How much charge puts NH⁷⁺'s 5gγ level at −25/18?

An electron in ℝ³ has H = −½Δ − λ(7/r_A + 1/r_B) in atomic units, with A and B fixed 3 apart. 5gγ is the lowest level with axial angular momentum 4. We enclose the coupling λ at which its energy is −25/18.

Bounds are rounded outwards (lower ones down, upper ones up), and the denominator ⟨P·WP⟩ is rounded down. Gaps come from the printed bounds.

Put ξ = (r_A+r_B)/3, η = (r_B−r_A)/3 and ψ = (x+iy)⁴e^(−2.5ξ)P(ξ,η), with AB along z. Times 2r_Ar_B, the equation becomes LP = λWP, with W = 24ξ + 18η ≥ 6 and
LP = −(ξ²−1)(P_ξξ − 5P_ξ) − 10ξ(P_ξ − 2.5P) − (1−η²)(P_ηη − 6.25P) + 10ηP_η.
L is symmetric for the weight [(ξ²−1)(1−η²)]⁴e^(−5ξ), under which ξ and η are independent, with ⟨ξ⟩ = 8359/3630, ⟨ξ²⟩ = 10174/1815, ⟨η²⟩ = 1/11, ⟨η⁴⟩ = 3/143, ⟨η⁶⟩ = 1/143, ⟨η⁸⟩ = 7/2431 and ⟨η¹⁰⟩ = 63/46189.

λ is the lowest eigenvalue of this problem, and Temple's bound needs a floor ρ under the second. The values of 1/λ are the eigenvalues of the attraction relative to −½Δ + 25/18. For one charge Z they are (3/5)Z times 1/5 (once), 1/6, 1/7, …, from hydrogen's levels at m = 4. By Weyl's inequality, the sum's second is at most A's second plus B's first. So 1/λ₂ ≤ (21/5)(1/6) + (3/5)(1/5), and ρ = 50/41 will do. Adding the two top ones already gives λ ≥ 25/24.

L acts as
L(1) = 6.25 + 25ξ − 6.25η²,
L(η) = 16.25η + 25ξη − 6.25η³,
L(η²) = −2 + 28.25η² + 25ξη² − 6.25η⁴,
L(η³) = −6η + 42.25η³ + 25ξη³ − 6.25η⁵,
so P = 1 + 2η + 2η² + η³ has LP = 2.25 + 25ξ + 26.5η + 50ξη + 50.25η² + 50ξη² + 29.75η³ + 25ξη³ − 12.5η⁴ − 6.25η⁵ and WP = 24ξ + 18η + 48ξη + 36η² + 48ξη² + 36η³ + 24ξη³ + 18η⁴.
Then ⟨P·LP⟩/⟨P·WP⟩ ≈ 125.125/115.946, the mean, is between 1.0791 and 1.0792, so λ ≤ 1.0792. The residual f = LP − 1.08WP is
2.25 − 0.92ξ + 7.06η − 1.84ξη + 11.37η² − 1.84ξη² − 9.13η³ − 0.92ξη³ − 31.94η⁴ − 6.25η⁵.
Averaged over η, f² is about 9.443 − 7.236ξ + 1.610ξ², and its exact coefficients give ⟨f²⟩ ≤ 1.81. The variance is at most ⟨f²/W⟩/⟨P·WP⟩, and W ≥ 6 puts that under 1.81/(6×115.946) ≤ 0.00261. Temple's bound, mean − variance/(ρ − mean), is λ ≥ 1.0791 − 0.00261/(50/41 − 1.0792) ≥ 1.060.

Goerisch's device recovers what W ≥ 6 wastes: for any polynomial w, ⟨f²/W⟩ ≤ 2⟨fw⟩ − ⟨Ww²⟩ + ⟨(f−Ww)²⟩/6. From 0.302 at w = 0, the best w of degrees (0,1) in ξ and η gives 0.293 (λ ≥ 1.0610), (1,2) gives 0.152 (λ ≥ 1.0697), (1,4) gives 0.0353 (λ ≥ 1.0769), (2,6) gives 0.0295 (λ ≥ 1.0772) and (4,8) gives 0.0288 (λ ≥ 1.0773).

At w = 0, dropping any term but the 1 from 1 + 2η + 2η² + η³ leaves only λ ≤ 1.14 without 2η, [0.40, 1.10] without 2η² and [1.000, 1.082] without η³.

Lehmann's method maximizes Temple's bound over all P of given degrees in ξ and η, still with ρ = 50/41. The small w has the same degrees as P, and the large w, which the gap refers to, one more in ξ and two more in η. Each row raises whichever degree turns out to help more.
degrees | λ ≥ (small w) | λ ≥ (large w) | λ ≤ | gap/λ | time
(0,0) | none | 0.935 | 1.145 | 19% | 2 ms
(0,1) | 0.944 | 1.060 | 1.092 | 3.0% | 3 ms
(0,2) | 1.0530 | 1.0739 | 1.0804 | 0.60% | 4 ms
(0,3) | 1.0706 | 1.0771 | 1.0788 | 0.16% | 6 ms
(0,4) | 1.07389 | 1.07780 | 1.07863 | 0.077% | 9 ms
(1,4) | 1.07793 | 1.07826 | 1.07837 | 0.010% | 30 ms
(1,5) | 1.078151 | 1.078315 | 1.078361 | 0.0043% | 40 ms
(2,5) | 1.0783214 | 1.0783471 | 1.0783543 | 0.00067% | 80 ms
(3,5) | 1.0783364 | 1.0783503 | 1.0783540 | 0.00034% | 0.2 s

By scaling, charges 7 and 1 at the distance 3λ have the energy (−25/18)/λ². By the virial theorem, distance times energy falls as they part, so NH⁷⁺ at 3 has 5gγ above (−25/18)/1.07835 ≥ −1.288.